19 strictly correlated electrons in a dome-shaped dot with an exponential core

In the continuous plane, 19 electrons have a density ρ that is the sum of a part ∝ exp(−2r), holding 2, and a part ∝ (1 − r²/36)² for r < 6, holding 17. Pairs at distance d repel with w = 1/d. V is the least mean repulsion of any plan, a joint distribution of the 19 positions with density ρ.

Bounds on V are rounded outwards (lower ones down, upper ones up), and percentages come from the printed numbers unless stated otherwise.

A first bound uses only ∫r²ρ = 2·1.5 + 17·9 = 156. As Σ_{i<j} d² = 19Σ|r_i|² − |Σr_i|², the mean d² of the 171 pairs is at most (1/9)·156 ≈ 17.33, and since w is falling and convex in d², V is at least 171 times w at that d²: V ≥ 41.0.

Upper bounds. The mean number N(r) within r is 1, 2, … at r = 0.541, 0.845, 1.11, 1.36, 1.59, 1.81, 2.03, 2.23, 2.43, 2.64, 2.84, 3.04, 3.25, 3.48, 3.71, 3.98, 4.29, 4.69. Cut ρ into 1900 thin annuli of equal weight, deal them into 100 equally likely configurations, optimize each one's angles and rotate it at random. Placing electrons at N(r) = t, 1 + t, 2 + t, … for 0 < t < 1 gives V ≤ 56.873, the zigzag t, 2 − t, 2 + t, 4 − t, 4 + t, … gives 56.768, and annealing the deal gives 56.721 (11 s).

Lower bounds. Suppose w ≥ g = u(r) + u(r′) + Σ_{l≤L} K_l(r, r′) cos lθ at all radii and mutual angles θ, where each kernel K_l is positive semidefinite. Summed over all pairs and self-pairs, its term is a sum of squared multipole moments, which average at least those of ρ (zero for l > 0). So V ≥ 18∫ρu + ½∬ρρK₀ − ½Σ∫ρK_l(r, r). A semidefinite program finds g in 20 radial splines, and interval arithmetic checks it everywhere, lowering it slightly where needed. Gaps to the best plan are relative to its repulsion:
L | unknowns | V ≥ | gap | time | g at r = r′ = 2.5
0 | 210 | 39.285 | 31% | 4 s | 0.200
1 | 420 | 49.873 | 12% | 6 s | 0.282 + 0.124 cos θ
2 | 630 | 53.789 | 5.2% | 7 s | 0.331 + 0.194 cos θ + 0.063 cos 2θ
3 | 840 | 55.469 | 2.2% | 8 s | 0.363 + 0.241 cos θ + 0.100 cos 2θ + 0.035 cos 3θ
4 | 1050 | 56.202 | 0.92% | 10 s | 0.385 + 0.276 cos θ + 0.129 cos 2θ + 0.057 cos 3θ + 0.019 cos 4θ
6 | 1470 | 56.638 | 0.15% | 13 s | 0.410 + 0.318 cos θ + 0.163 cos 2θ + 0.085 cos 3θ + 0.041 cos 4θ + 0.017 cos 5θ + 0.005 cos 6θ
8 | 1890 | 56.677 | 0.078% | 17 s | 0.416 + 0.327 cos θ + 0.172 cos 2θ + 0.092 cos 3θ + 0.047 cos 4θ + 0.022 cos 5θ + 0.008 cos 6θ + 0.002 cos 7θ
12 | 2730 | 56.679 | 0.074% | 32 s | 0.416 + 0.327 cos θ + 0.171 cos 2θ + 0.092 cos 3θ + 0.047 cos 4θ + 0.021 cos 5θ + 0.008 cos 6θ + 0.003 cos 7θ
Terms of g under 0.0005 in size are left out.

So 56.679 ≤ V ≤ 56.721. What follows is uncertified. In the best plan, multipole fluctuations account for 5% of the unrounded gap (l = 1), 5% (l = 2), 3% (l = 3), 4% (l = 4), 3% (l = 5) and 4% (l = 6). The rest is any other l, w − g on the plan's pairs, and discretization.

The bound's derivative approximates the Kantorovich potential v = δV/δρ; a trap −v would balance the repulsion. The last three columns are averages over the best plan, for an electron at r and for the count within r:
r | N(r) | ρ | v − v(5.3) | r² × outward force | distance to nearest neighbour | count's variance
0.21 | 0.20 | 1.3 | 5.93 | 0.03 | 1.1 | 0.2
0.4 | 0.61 | 1.0 | 5.78 | 0.15 | 1.0 | 0.2
1 | 2.57 | 0.60 | 5.02 | 1.40 | 1.1 | 0.3
1.5 | 4.59 | 0.46 | 4.32 | 3.19 | 1.3 | 0.6
1.9 | 6.40 | 0.39 | 3.76 | 4.97 | 1.5 | 0.4
2.3 | 8.33 | 0.34 | 3.22 | 7.21 | 1.6 | 0.6
2.7 | 10.32 | 0.29 | 2.68 | 9.80 | 1.6 | 0.4
3.1 | 12.27 | 0.24 | 2.15 | 12.31 | 1.8 | 0.6
3.6 | 14.53 | 0.19 | 1.54 | 15.10 | 2.0 | 0.3
4.1 | 16.42 | 0.13 | 0.994 | 16.91 | 2.2 | 0.8
4.9 | 18.37 | 0.050 | 0.286 | 18.37 | 2.5 | 0.3
5.3 | 18.82 | 0.022 | 0 | 18.72 | 2.9 | 0.1

How closely the rounded series for g follow w at r = r′ = 2.5 (rounded and not yet lowered, they can slightly exceed it):
θ | w | L = 1 | L = 2 | L = 4 | L = 12
15° | 1.532 | 0.402 | 0.573 | 0.813 | 0.973
30° | 0.773 | 0.389 | 0.531 | 0.679 | 0.732
45° | 0.523 | 0.370 | 0.468 | 0.521 | 0.522
60° | 0.400 | 0.344 | 0.397 | 0.392 | 0.399
75° | 0.329 | 0.314 | 0.327 | 0.314 | 0.328
90° | 0.283 | 0.282 | 0.268 | 0.275 | 0.284
105° | 0.252 | 0.250 | 0.226 | 0.252 | 0.254
120° | 0.231 | 0.220 | 0.203 | 0.230 | 0.232
150° | 0.207 | 0.175 | 0.194 | 0.201 | 0.208
180° | 0.200 | 0.158 | 0.200 | 0.200 | 0.199

Each program's dual is a relaxed pair distribution. In any plan 19 + 2⟨Σ_{i<j} cos lθ⟩ is a mean square, but these distributions need to keep it nonnegative only for l ≤ L:
l | L = 1 | L = 2 | L = 4 | L = 12 | plan
1 | 0.1 | 0.2 | 0.1 | 0.2 | 0.1
2 | −314 | 0.4 | 0.8 | 0.4 | 0.4
3 | 71 | −296 | 2.5 | 4 | 4
4 | 334 | 84 | 2.5 | 3 | 4
5 | −62 | 44 | −227 | 1.6 | 1.6
6 | −266 | 297 | 109 | 24 | 24